Kerr modes with pair hopping on a star with three arms

The a are boson annihilation operators, with no limit on the numbers n = a†a. Enclose the lowest eigenvalue E₀ of
  (a) H = a₁†a₁ − 4a₂†a₂ − 4a₃†a₃ − 4a₄†a₄ + 5a₁†²a₁² + 5a₂†²a₂² + 5a₃†²a₃² + 5a₄†²a₄² − (12a₂² + 12a₄² + a₂†²a₁² + a₃†²a₁² + a₄†²a₁² + h.c.)
  (b) H = a₁†a₁ + a₂†a₂ + a₃†a₃ − 8a₄†a₄ + 7a₁†²a₁² + 7a₂†²a₂² + 7a₃†²a₃² + 7a₄†²a₄² − (12a₁² + 6a₂² + 6a₃² + 6a₄² + 2a₂†²a₁² + 2a₃†²a₁² + a₄†²a₁² + h.c.)
  (c) H = 2a₁†a₁ + 2a₂†a₂ + 2a₃†a₃ + 2a₄†a₄ + 6a₁†²a₁² + 4a₂†²a₂² + 4a₃†²a₃² + 4a₄†²a₄² − (8a₁² + 12a₂² + 12a₃² + 12a₄² + a₂†²a₁² + a₃†²a₁² + a₄†²a₁² + h.c.)
  (d) H = a₁†a₁ + a₂†a₂ − 2a₃†a₃ + a₄†a₄ + 7a₁†²a₁² + 7a₂†²a₂² + 9a₃†²a₃² + 7a₄†²a₄² − (12a₂² + 2a₃² + 12a₄² + a₂†²a₁² + 2a₃†²a₁² + a₄†²a₁² + h.c.)

Bounds are rounded outwards (lower ones down, upper ones up). Percentages come from the rounded numbers as printed.

(a) With |A|² = A†A, put each term that changes the n's into a square:
  (1/2)|2a₁² − a₂²|² = 2a₁†²a₁² + (1/2)a₂†²a₂² − (a₂†²a₁² + h.c.)
  |a₁² − a₃²|² = a₁†²a₁² + a₃†²a₃² − (a₃†²a₁² + h.c.)
  (1/2)|2a₁² − a₄²|² = 2a₁†²a₁² + (1/2)a₄†²a₄² − (a₄†²a₁² + h.c.)
  4|−3 + a₂²|² = 36 + 4a₂†²a₂² − (12a₂² + h.c.)
  4|−3 + a₄²|² = 36 + 4a₄†²a₄² − (12a₄² + h.c.)
Since a†²a² = n(n − 1), what is left is −72 and a function of each whole number n:
  n₁ ≥ 0, at n₁ = 0
  (1/2)n₂(n₂ − 1) − 4n₂ ≥ −10, at n₂ = 4
  4n₃(n₃ − 1) − 4n₃ ≥ −4, at n₃ = 1
  (1/2)n₄(n₄ − 1) − 4n₄ ≥ −10, at n₄ = 4
The squares are nonnegative, so adding all this gives E₀ ≥ −96.

For an upper bound, take coherent states with α = (1.2, 1.8, 0.8, 1.8), which replace each a and a† by its α. Then ⟨H⟩ = 1.44 − 4·3.24 − 4·0.64 − 4·3.24 + 5·2.0736 + 5·10.4976 + 5·0.4096 + 5·10.4976 − 24·3.24 − 24·3.24 − 2·4.6656 − 2·0.9216 − 2·4.6656 = −85.6736.

Hence −96 ≤ E₀ ≤ −85.6736, a gap of 12% of the trial energy's depth below the vacuum (at 0).

(b) Take
  (2/15)|3a₁² − 5a₂²|² = (6/5)a₁†²a₁² + (10/3)a₂†²a₂² − (2a₂†²a₁² + h.c.)
  (2/15)|3a₁² − 5a₃²|² = (6/5)a₁†²a₁² + (10/3)a₃†²a₃² − (2a₃†²a₁² + h.c.)
  (1/15)|3a₁² − 5a₄²|² = (3/5)a₁†²a₁² + (5/3)a₄†²a₄² − (a₄†²a₁² + h.c.)
  4|−3 + a₁²|² = 36 + 4a₁†²a₁² − (12a₁² + h.c.)
  (2/5)|−5 + 3a₂²|² = 10 + (18/5)a₂†²a₂² − (6a₂² + h.c.)
  (2/5)|−5 + 3a₃²|² = 10 + (18/5)a₃†²a₃² − (6a₃² + h.c.)
  3|−2 + a₄²|² = 12 + 3a₄†²a₄² − (6a₄² + h.c.)
What is left is −68 and
  n₁ ≥ 0, at n₁ = 0
  (1/15)n₂(n₂ − 1) + n₂ ≥ 0, at n₂ = 0
  (1/15)n₃(n₃ − 1) + n₃ ≥ 0, at n₃ = 0
  (7/3)n₄(n₄ − 1) − 8n₄ ≥ −34/3, at n₄ = 2
So E₀ ≥ −238/3 ≥ −79.3334.

For an upper bound, take coherent states with α = (1.6, 1.2, 1.2, 1.4). Then ⟨H⟩ = 2.56 + 1.44 + 1.44 − 8·1.96 + 7·6.5536 + 7·2.0736 + 7·2.0736 + 7·3.8416 − 24·2.56 − 12·1.44 − 12·1.44 − 12·1.96 − 4·3.6864 − 4·3.6864 − 2·5.0176 = −67.4896.

Hence −79.3334 ≤ E₀ ≤ −67.4896, a gap of 18% of the trial energy's depth below the vacuum (at 0).

(c) Take
  |a₁² − a₂²|² = a₁†²a₁² + a₂†²a₂² − (a₂†²a₁² + h.c.)
  |a₁² − a₃²|² = a₁†²a₁² + a₃†²a₃² − (a₃†²a₁² + h.c.)
  |a₁² − a₄²|² = a₁†²a₁² + a₄†²a₄² − (a₄†²a₁² + h.c.)
  (1/3)|−8 + 3a₁²|² = 64/3 + 3a₁†²a₁² − (8a₁² + h.c.)
  3|−4 + a₂²|² = 48 + 3a₂†²a₂² − (12a₂² + h.c.)
  3|−4 + a₃²|² = 48 + 3a₃†²a₃² − (12a₃² + h.c.)
  3|−4 + a₄²|² = 48 + 3a₄†²a₄² − (12a₄² + h.c.)
What is left is −496/3 and
  2n₁ ≥ 0, at n₁ = 0
  2n₂ ≥ 0, at n₂ = 0
  2n₃ ≥ 0, at n₃ = 0
  2n₄ ≥ 0, at n₄ = 0
So E₀ ≥ −496/3 ≥ −165.3334.

For an upper bound, take coherent states with α = (1.8, 1.8, 1.8, 1.8). Then ⟨H⟩ = 2·3.24 + 2·3.24 + 2·3.24 + 2·3.24 + 6·10.4976 + 4·10.4976 + 4·10.4976 + 4·10.4976 − 16·3.24 − 24·3.24 − 24·3.24 − 24·3.24 − 2·10.4976 − 2·10.4976 − 2·10.4976 = −133.2288.

Hence −165.3334 ≤ E₀ ≤ −133.2288, a gap of 24% of the trial energy's depth below the vacuum (at 0).

(d) Take
  |a₁² − a₂²|² = a₁†²a₁² + a₂†²a₂² − (a₂†²a₁² + h.c.)
  2|a₁² − a₃²|² = 2a₁†²a₁² + 2a₃†²a₃² − (2a₃†²a₁² + h.c.)
  |a₁² − a₄²|² = a₁†²a₁² + a₄†²a₄² − (a₄†²a₁² + h.c.)
  6|−2 + a₂²|² = 24 + 6a₂†²a₂² − (12a₂² + h.c.)
  (2/3)|−1 + 3a₃²|² = 2/3 + 6a₃†²a₃² − (2a₃² + h.c.)
  6|−2 + a₄²|² = 24 + 6a₄†²a₄² − (12a₄² + h.c.)
What is left is −146/3 and
  3n₁(n₁ − 1) + n₁ ≥ 0, at n₁ = 0
  n₂ ≥ 0, at n₂ = 0
  n₃(n₃ − 1) − 2n₃ ≥ −2, at n₃ = 1
  n₄ ≥ 0, at n₄ = 0
So E₀ ≥ −152/3 ≥ −50.6667.

For an upper bound, take coherent states with α = (0.8, 1.4, 0.6, 1.4). Then ⟨H⟩ = 0.64 + 1.96 − 2·0.36 + 1.96 + 7·0.4096 + 7·3.8416 + 9·0.1296 + 7·3.8416 − 24·1.96 − 4·0.36 − 24·1.96 − 2·1.2544 − 4·0.2304 − 2·1.2544 = −39.8032.

Hence −50.6667 ≤ E₀ ≤ −39.8032, a gap of 27% of the trial energy's depth below the vacuum (at 0).